Order of two Bloch levels at k = (1/2, 1/2, 0) in a body-centred tetragonal lattice with space group I4mm

A particle in the infinite continuum has H = −∇² + V, with

V = 1.5 C₁ − 0.6 C₂
C₁ = cos x cos z + cos y cos z
C₂ = sin 2z

The coordinates are the phases bᵢ·r of the conventional cell's reciprocal basis, so ∇² = ∂x² + ∂y² + 0.75∂z², with energies in units of ħ²b₁²/2m. Reciprocal vectors G = (h, j, l) have integer entries with h + j + l even, and |G|² = h² + j² + 0.75l².

At Bloch vector k = (1/2, 1/2, 0), sector A is even under (x, y, z) → (y, x, z), and odd under (−y, −x, z). Sector B is even under (−x, −y, z) and (−y, −x, z). Bound their lowest levels, E_A and E_B, and Δ = E_B − E_A.

Bounds are rounded outwards (lower ones down, upper ones up), and each term in a sum's upper bound is rounded up. Percentages, and bounds on Δ for this V, come from the printed numbers.

Term by term V ≥ −(1.5×2 + 0.6×1) = −3.6, and subdividing the cell proves V ≥ v = −3.21.

Sector A has symmetrized waves of kinetic energy 0.5, 2.5, 3.25, …, of which three are needed.

function | kinetic energy t | mean square
f₁ = sin(x/2 + y/2) | 0.5 | 1/2
f₂ = sin(3x/2 + y/2) cos z + sin(x/2 + 3y/2) cos z | 3.25 | 1/2
f₃ = sin(x/2 + y/2) sin 2z | 3.5 | 1/4

C₁f₁ = (1/2) f₂
C₂f₁ = f₃
Vf₁ = 0.75 f₂ − 0.6 f₃

So f₁ has energy θ = 0.5, and squared couplings (after normalization) w₂ = 0.75² = 0.5625 and w₃ = 0.6²/2 = 0.18. W = V − v is nonnegative with mean 3.21 in f₁, so Cauchy–Schwarz gives W ≥ |Wf₁⟩⟨Wf₁|/⟨f₁, Wf₁⟩ (Aronszajn). This rank-one term lifts the lowest level of −∇² + v from −2.71 to at least E, for any E between that and the next level, −0.71, at which Σ w/(t + v − E) ≤ 3.21²/(E + 2.71) − 3.21. At E = −0.72 the left side is 0.5625/0.76 + 0.18/1.01 ≤ 0.741 + 0.179 = 0.920 and the right is at least 1.967, so E_A ≥ −0.72. V averages 0 in f₂, so f₁ + u f₂ has energy (0.5 + 1.5 u + 3.25 u²)/(1 + u²), and u = −0.25 gives E_A ≤ 0.31.

Sector B starts at t = 0.5, 1.25, 1.25, …, of which four are needed.

function | t | mean square
g₁ = cos(x/2 + y/2) | 0.5 | 1/2
g₂ = cos(x/2 − y/2) cos z | 1.25 | 1/4
g₃ = cos(3x/2 + y/2) cos z + cos(x/2 + 3y/2) cos z | 3.25 | 1/2
g₄ = cos(x/2 + y/2) sin 2z | 3.5 | 1/4

C₁g₁ = g₂ + (1/2) g₃
C₂g₁ = g₄
Vg₁ = 1.5 g₂ + 0.75 g₃ − 0.6 g₄

Here θ = 0.5, and w₂ = 1.5²/2 = 1.125, w₃ = 0.75² = 0.5625 and w₄ = 0.6²/2 = 0.18. Now W has mean 3.21, and E = −2.06 lies between −2.71 and −1.96. The sum is 1.125/0.1 + 0.5625/2.1 + 0.18/2.35 ≤ 11.250 + 0.268 + 0.077 = 11.595, against 3.21²/0.65 − 3.21 ≥ 12.642, so E_B ≥ −2.06. V averages 0 in g₂, so g₁ + u g₂ has energy (0.5 + 1.5 u + 0.625 u²)/(1 + 0.5 u²), and u = −1 gives E_B ≤ −0.25.

So far −2.37 ≤ Δ ≤ 0.47, which leaves the order open. Now let P project on a sector's n functions of least kinetic energy, listed above or not. Ritz's upper bound ignores the rest. Schur's lower bound keeps the couplings to them, but lowers V to −3.21 among them. Aronszajn's lowers W = V + 3.21 ≥ 0 to WP(PWP)⁻¹PW, and also bounds the second level, which Temple's inequality needs.

sector | n | Ritz (upper) | Schur | Aronszajn | Temple | (upper − best lower)/splitting | time
A | 1 | 0.50 | −0.72 | −0.72 | no bound | 144% | 4 ms
A | 4 | 0.30 | −0.22 | −0.13 | no bound | 51% | 4 ms
A | 9 | 0.225 | 0.204 | 0.205 | 0.175 | 2.4% | 4 ms
A | 21 | 0.21265 | 0.21227 | 0.21228 | 0.21064 | 0.044% | 5 ms
A | 49 | 0.2123628 | 0.2123570 | 0.2123571 | 0.2123082 | 0.00067% | 8 ms
B | 1 | 0.50 | −2.40 | −2.06 | no bound | 302% | 8 ms
B | 3 | −0.27 | −1.27 | −1.05 | no bound | 92% | 4 ms
B | 8 | −0.578 | −0.685 | −0.667 | −0.814 | 10% | 4 ms
B | 18 | −0.6303 | −0.6391 | −0.6384 | −0.6662 | 0.95% | 4 ms
B | 41 | −0.63644 | −0.63669 | −0.63668 | −0.63833 | 0.028% | 7 ms
B | 96 | −0.63664067 | −0.63664101 | −0.63664101 | −0.63664620 | 4.0×10⁻⁵% | 21 ms

Hence −0.84900381 ≤ Δ ≤ −0.84899777, and B is lower. Among all the levels at this k (uncertified), E_A is band 2 and E_B is band 1.

First-order perturbation theory gives Δ = 0, missing the splitting. Second order gives 0.5 − 0.5625/2.75 − 0.18/3 ≈ 0.235 for A, which is provably too high, by about 2.7% of |Δ|. For B it gives 0.5 − 1.125/0.75 − 0.5625/2.75 − 0.18/3 ≈ −1.265, which is provably too low, by about 74% of |Δ|.

With λV in place of V, the two unrounded second-order sums predict Δ ≈ −1.5 λ².

λ | predicted | certified Δ
−1 | −1.50 | [−0.849, −0.848]
0.25 | −0.0938 | [−0.0873, −0.0872]
0.5 | −0.375 | [−0.299, −0.298]
1 | −1.50 | [−0.850, −0.848]
2 | −6.00 | [−1.82, −1.81]
4 | −24.0 | [−2.94, −2.93]